Proving the ground-state spin of a seven-site cluster with 10 bonds as a hopping varies

The seven sites have one orbital each, and the 10 bonds are 1–2–3–4–5, 1–3, 1–5, 1–7, 2–7, 3–7 and 4–6. The Hamiltonian is H = −Σ tᵢⱼhᵢⱼ + U Σ nᵢ↑nᵢ↓, where hᵢⱼ = Σσ (c†ᵢσ cⱼσ + h.c.) hops along a bond. The hopping tᵢⱼ is 2 on 3–4, and 1 on the other bonds, with U = 4.

Let H(λ) be this Hamiltonian with the hopping on 2–7 multiplied by λ. E(S) is the finite model's lowest energy with six electrons and total spin S. Which spin is lowest at each point of 0.2 ≤ λ ≤ 1.2?

Lower bounds are rounded down, intervals where the spin is proved are rounded inwards, and those that contain a crossing outwards. Percentages come from the printed intervals.

Values on a grid prove nothing in between, but each E is a minimum of functions linear in λ, and so is concave. It therefore lies above the chord through any two lower bounds, between their points, and below the straight line ⟨H(λ)⟩ of any one trial state, whose slope is that state's hopping energy on the scaled bonds per unit λ. The lower bounds below come from verified Cholesky factorizations (the numbers of multiplets are 490 for S = 0 and 588 for S = 1; 1.3 s in all), and the lines from the lowest state at each point, rounded upwards.

λ | E(0) ≥ | line above E(0) | E(1) ≥ | line above E(1) | other spins ≥
0.2 | −6.4147 | −6.4529 + 0.1917λ | −6.4978 | −6.536 + 0.1913λ | −5.8980
0.5 | −6.4038 | −5.8535 − 1.1005λ | −6.4476 | −6.5194 + 0.1437λ | −5.8340
0.536 | −6.4438 | −5.8441 − 1.1185λ | −6.4426 | −6.5165 + 0.1381λ | −5.8273
0.54 | −6.4482 | −5.8431 − 1.1204λ | −6.4456 | −5.8442 − 1.1136λ | −5.8266
0.55 | −6.4595 | −5.8405 − 1.1252λ | −6.4568 | −5.8425 − 1.1167λ | −5.8247
0.6 | −6.5163 | −5.8272 − 1.1483λ | −6.5130 | −5.8337 − 1.1319λ | −5.8158
0.8 | −6.7542 | −5.7718 − 1.2278λ | −6.7451 | −5.7951 − 1.1872λ | −5.7841
1.2 | −7.2712 | −5.6498 − 1.351λ | −7.2397 | −5.6993 − 1.2835λ | −5.7380

The lines above E(0) from λ = 0.8 and 1.2 meet at λ ≈ 0.99026, at a height of −6.9876. The nearest rival chord, under E(1), is at −6.9804 there and clears both ends too, so S = 0 on that whole interval. Between λ = 0.5 and 0.536, the chord under E(0) minus the line −6.5194 + 0.1437λ above E(1) goes from 0.04375 to −0.0014232, which gives S = 1 from 0.5 up to 0.534. The points were chosen one at a time, each near the middle of a long stretch that was still open. Using every interval's chords and the lines from its two ends, they decide this much:

point added | proved | share of the range left open
0.2 and 1.2 | S = 1 on (0.2, 0.27); S = 0 on (1.15, 1.2) | 88%
0.5 | S = 1 on (0.2, 0.53); S = 0 on (1.06, 1.2) | 53%
0.8 | S = 1 on (0.2, 0.53); S = 0 on (0.77, 1.2) | 24%
0.6 | S = 1 on (0.2, 0.53); S = 0 on (0.6, 1.2) | 7.0%
0.55 | S = 1 on (0.2, 0.534); S = 0 on (0.548, 1.2) | 1.4%
0.54 | S = 1 on (0.2, 0.5348); S = 0 on (0.5379, 1.2) | 0.31%
0.536 | S = 1 on (0.2, 0.53494); S = 0 on (0.5352, 1.2) | 0.026%

The triplet and the singlet cross somewhere in 0.53494 ≤ λ ≤ 0.53520. At λ = 0.536 their lines' slopes are 0.1381 and −1.1185, so raising λ favours the singlet.